Two-electron density-matrix bounds for H₂BO⁻ with B–H at 2.6 Å, (10e, 9o)

The model geometry is planar C2v, with these bond lengths in Å: B–O 1.28; each B–H 1.28. Angle: H1–B–H2 111°. From there B–H1 and B–H2 are set to 2.6 Å, the pieces moving rigidly. H is the Coulomb Hamiltonian of 10 electrons in the 9 natural orbitals of a ¹A₁ CASSCF/cc-pVDZ solution, with 3 inner orbitals (3 a₁) kept full. This finite model is defined by its integrals in double precision, and its lower bounds say nothing about the continuum.

Orbitals (C2v labels; main atomic weights):
1 (a₁): σ(B–O, B–H); B 2s 59%, O 2p 23%
2 (a₁): σ(B–O); O 2p 47%, B 2p 33%
3 (b₂): mixed; O 2p 78%, B 2p 22%
4 (b₁): π(B–O); O 2p 78%, B 2p 22%
5 (b₂): nonbonding; H 1s 94%
6 (a₁): σ*(B–H); H 1s 76%, B 2s 15%
7 (b₂): mixed; B 2p 66%, O 2p 19%, non-valence 12%
8 (b₁): π*(B–O); B 2p 65%, O 2p 20%, non-valence 15%
9 (a₁): σ*(B–O); B 2p 37%, B 2s 16%, O 2s 13%, non-valence 22%

The determinant Φ with occupations |222220000⟩ lies at −100.4383 hartree. E is H's lowest singlet eigenvalue, in millihartree (mEh) from there, and −E will be called the correlation energy. How closely does each positivity condition bound E, and what does it forbid?

Energy bounds are rounded outwards (lower ones down, upper ones up). The gaps and percentages that follow come from the printed numbers, and are rounded down where marked ≥.

⟨H⟩ is linear in the one- and two-electron density matrices (the moments), so its minimum under conditions that every state obeys is a lower bound, here certified in interval arithmetic. The minimizing moments are called the optimum. With annihilators a, occupations n = a†a and their total N, ⟨B†B⟩ ≥ 0 for any linear combination B of monomials aa (D), a†a† (Q) or a†a (G). For aaa (T1) or a†aa (T2), the three-electron terms cancel in ⟨B†B + BB†⟩ ≥ 0. The moments are spin-invariant, and obey the sum rules ⟨X(N − 10)⟩ = ⟨XS_z⟩ = 0 for X = 1 or a†a. So the 10 electrons form 15 singlet and 30 triplet pairs, and the 8 holes 10 and 18. The 534 distinct moments fill blocks of these sizes.
operators | A₁ | A₂ | B₁ | B₂
D, Q, spin 0 | 19 | 6 | 8 | 12
D, Q, spin 1 | 10 | 6 | 8 | 12
G, spin 0 | 29 | 12 | 16 | 24
G, spin 1 | 29 | 12 | 16 | 24
T1, spin 1/2 | 72 | 48 | 52 | 68
T1, spin 3/2 | 20 | 24 | 18 | 22
T2, spin 1/2 | 220 | 144 | 158 | 207
T2, spin 3/2 | 92 | 72 | 70 | 90

H couples Φ by V = 185 mEh to a function with occupations |222202000⟩ that lies Δ = 179 above it, so those two alone reach about Δ/2 − √(V² + Δ²/4) = −116. Full CI (1,408 ¹A₁ functions) gives a state Ψ with the leading weights |222220000⟩ 0.678, |222202000⟩ 0.257, |221120110⟩ 0.0095, |222020020⟩ 0.0068, |220220200⟩ 0.0061, |212120011⟩ 0.0038 and occupations 1.984, 1.975, 1.958, 1.957, 1.449, 0.560, 0.050, 0.045, 0.022. Ψ proves E ≤ −239.949 and is numerically exact, so a lower bound's gap to that is its own slack. Among cheaper upper bounds, CISD (73 functions) gives −204, CISDT (289 functions) gives −207 and CISDTQ (737 functions) gives −237.5.

In the ladder, Pauli caps each spin orbital at one electron. An eigenvalue is the least value of a condition's mean square over B with coefficients of norm 1, and the last column has those below −10⁻⁵ of the next two conditions, at each optimum.
conditions | E ≥ | gap | gap over −E | seconds | eigenvalues
D | −8107 | 7867.051 | 3279% | 0.3 | Q −4.0, G −20
D+Pauli | −6819 | 6579.051 | 2742% | 0.2 | Q −1.0, G −7.7
DQ | −1149 | 909.051 | 379% | 0.3 | G −1.6, T1 −0.44
DG | −298.7 | 58.751 | 24% | 0.5 | Q −0.18, T1 −0.18
DQG | −259.56 | 19.611 | 8.2% | 0.5 | T1 −0.016, T2 −0.021
DQG+T1 | −248.95 | 9.001 | 3.8% | 1.0 | T2 −0.0056
DQG+T2 | −240.836 | 0.887 | 0.37% | 6.0 | T1 −0.00019
DQG+T1+T2 | −240.823 | 0.874 | 0.36% | 7.2 | –

D alone lets orbital 2 [σ(B–O)] hold 3.91 electrons, and Pauli closes 16% of the D gap.

The D+Pauli optimum violates Q, for example on orbital 5 [nonbonding]. For B = a†₅↑a†₅↓, B†B = (1−n₅↑)(1−n₅↓) = 1 − n₅↑ − n₅↓ + n₅↑n₅↓ has the mean 0.271 in Ψ, but −0.884 in that optimum. In all, Q closes 86% of the D+Pauli gap. Imposing this inequality alone gives E ≥ −6734, or 1.5% of the gain from Q.

The DQ optimum violates G, for example on orbitals 6 [σ*(B–H)] and 9 [σ*(B–O)]. For B = a†₆↑a₉↓, B†B = (1−n₆↑)n₉↓ = n₉↓ − n₆↑n₉↓ has the mean 0.008 in Ψ, but −0.223 in that optimum. In all, G closes 98% of the DQ gap. Imposing this inequality alone gains next to nothing. All of G on these 2 orbitals gains next to nothing.

The DG optimum violates Q, for example on orbitals 5 [nonbonding] and 6 [σ*(B–H)]. Take B₁ = a†₆↑a†₆↓ and B₂ = a†₅↑a†₅↓.
rounded mean of | Ψ | DG
B₁†B₁ = (1−n₆↑)(1−n₆↓) = 1 − n₆↑ − n₆↓ + n₆↑n₆↓ | 0.715 | 0.591
B₂†B₂ = (1−n₅↑)(1−n₅↓) = 1 − n₅↑ − n₅↓ + n₅↑n₅↓ | 0.271 | 0.154
B₁†B₂ = a₆↓a₆↑a†₅↑a†₅↓ = a†₅↑a†₅↓a₆↓a₆↑ | −0.439 | −0.374
In the last column the cross term's size exceeds the Cauchy–Schwarz limit √(0.591×0.154) = 0.302. For B = B₁ + 2B₂, ⟨B†B⟩ = 0.591 + 4×0.154 − 4×0.374 = −0.289, against 0.043 in Ψ. In all, Q closes 67% of the DG gap. Imposing this 2×2 block alone gives E ≥ −297.9, or 2.0% of the gain from Q. All of Q on these 2 orbitals gives E ≥ −296.9, or 4.6% of that gain.

The DQG optimum violates T1, for example on orbitals 3 [mixed], 5 [nonbonding] and 7 [mixed]. For B = a₇↑a₅↑a₃↑ (braces are anticommutators), {B†, B} = n₃↑n₅↑n₇↑ + (1−n₃↑)(1−n₅↑)(1−n₇↑) = 1 − n₃↑ − n₅↑ − n₇↑ + n₃↑n₅↑ + n₃↑n₇↑ + n₅↑n₇↑ has the mean 0.002 in Ψ, but −0.007 in that optimum. In all, T1 closes 54% of the DQG gap. Imposing this inequality alone gives E ≥ −259.37, or 1.8% of the gain from T1. All of T1 on these 3 orbitals gives E ≥ −259.35, or 2.0% of that gain.

The DQG optimum violates T2, for example on orbitals 3 [mixed], 6 [σ*(B–H)] and 7 [mixed]. For B = a†₆↓a₇↑a₃↑, {B†, B} = n₃↑(1−n₆↓)n₇↑ + (1−n₃↑)n₆↓(1−n₇↑) = n₆↓ − n₃↑n₆↓ + n₃↑n₇↑ − n₆↓n₇↑ has the mean 0.003 in Ψ, but −0.014 in that optimum. In all, T2 closes 95% of the DQG gap. Imposing this inequality alone gives E ≥ −259.06, or 2.7% of the gain from T2. All of T2 on these 3 orbitals gives E ≥ −259.04, or 2.8% of that gain.

The DQG+T1 optimum violates T2, for example on orbitals 1 [σ(B–O, B–H)], 3 [mixed], 4 [π(B–O)], 6 [σ*(B–H)], 7 [mixed] and 8 [π*(B–O)]. Take B₁ = a†₇↓a₈↑a₃↑, B₂ = a†₆↓a₈↑a₁↑ and B₃ = a†₈↓a₈↑a₄↑.
rounded mean of | Ψ | DQG+T1
{B₁†, B₁} = n₃↑(1−n₇↓)n₈↑ + (1−n₃↑)n₇↓(1−n₈↑) = n₇↓ − n₃↑n₇↓ + n₃↑n₈↑ − n₇↓n₈↑ | 0.02353 | 0.02795
{B₂†, B₂} = n₁↑(1−n₆↓)n₈↑ + (1−n₁↑)n₆↓(1−n₈↑) | 0.01817 | 0.01829
{B₃†, B₃} = n₄↑n₈↑(1−n₈↓) + (1−n₄↑)(1−n₈↑)n₈↓ | 0.00166 | 0.00148
{B₁†, B₂} = −[n₈↑ + (1−n₈↑)]a†₃↑a†₆↓a₇↓a₁↑ = −a†₃↑a†₆↓a₇↓a₁↑ | 0.00116 | 0.00117
{B₁†, B₃} = −[n₈↑ + (1−n₈↑)]a†₃↑a†₈↓a₇↓a₄↑ = −a†₃↑a†₈↓a₇↓a₄↑ | 0.00402 | 0.00553
{B₂†, B₃} = −[n₈↑ + (1−n₈↑)]a†₁↑a†₈↓a₆↓a₄↑ = −a†₁↑a†₈↓a₆↓a₄↑ | 0.00176 | 0.00405
For B = B₁ + B₂ − 4B₃, the last column gives ⟨B†B + BB†⟩ = 0.02795 + 0.01829 + 16×0.00148 + 2×0.00117 − 8×0.00553 − 8×0.00405 = −0.00438, against 0.02434 in Ψ. In all, T2 closes 90% of the DQG+T1 gap. Imposing this 3×3 block alone gains next to nothing. All of T2 on these 6 orbitals gives E ≥ −248.80, or 1.8% of the gain from T2.

The optima's moments, here and above, are uncertified. In this selection, n with no arrow counts both spins, and S is an orbital's spin.
rounded mean of | Ψ | DQG+T1+T2 | DQG+T1 | DQG | DQ
n₁ | 1.984 | 1.983 | 1.975 | 1.964 | 1.551
n₂ | 1.975 | 1.974 | 1.968 | 1.964 | 1.401
n₃ | 1.958 | 1.957 | 1.951 | 1.944 | 1.565
n₄ | 1.957 | 1.955 | 1.950 | 1.943 | 1.611
n₅ | 1.449 | 1.450 | 1.462 | 1.484 | 1.159
n₆ | 0.560 | 0.560 | 0.565 | 0.561 | 1.016
n₇ | 0.050 | 0.051 | 0.054 | 0.059 | 0.644
n₈ | 0.045 | 0.046 | 0.051 | 0.057 | 0.605
n₉ | 0.022 | 0.022 | 0.024 | 0.026 | 0.448
a†₆↑a†₆↓a₅↓a₅↑ | −0.439 | −0.439 | −0.430 | −0.414 | 0.015
a†₈↑a†₈↓a₄↓a₄↑ | −0.098 | −0.099 | −0.104 | −0.107 | −0.274
a†₇↑a†₇↓a₃↓a₃↑ | −0.093 | −0.094 | −0.098 | −0.100 | −0.228
S₄·S₈ | −0.014 | −0.014 | −0.014 | −0.012 | −0.011
S₃·S₇ | −0.013 | −0.013 | −0.013 | −0.012 | −0.015

So −240.823 ≤ E ≤ −239.949. CISD provably holds at least 204/259.56 ≥ 78.5% of the correlation energy by DQG, and 204/240.823 ≥ 84.7% by DQG+T1+T2.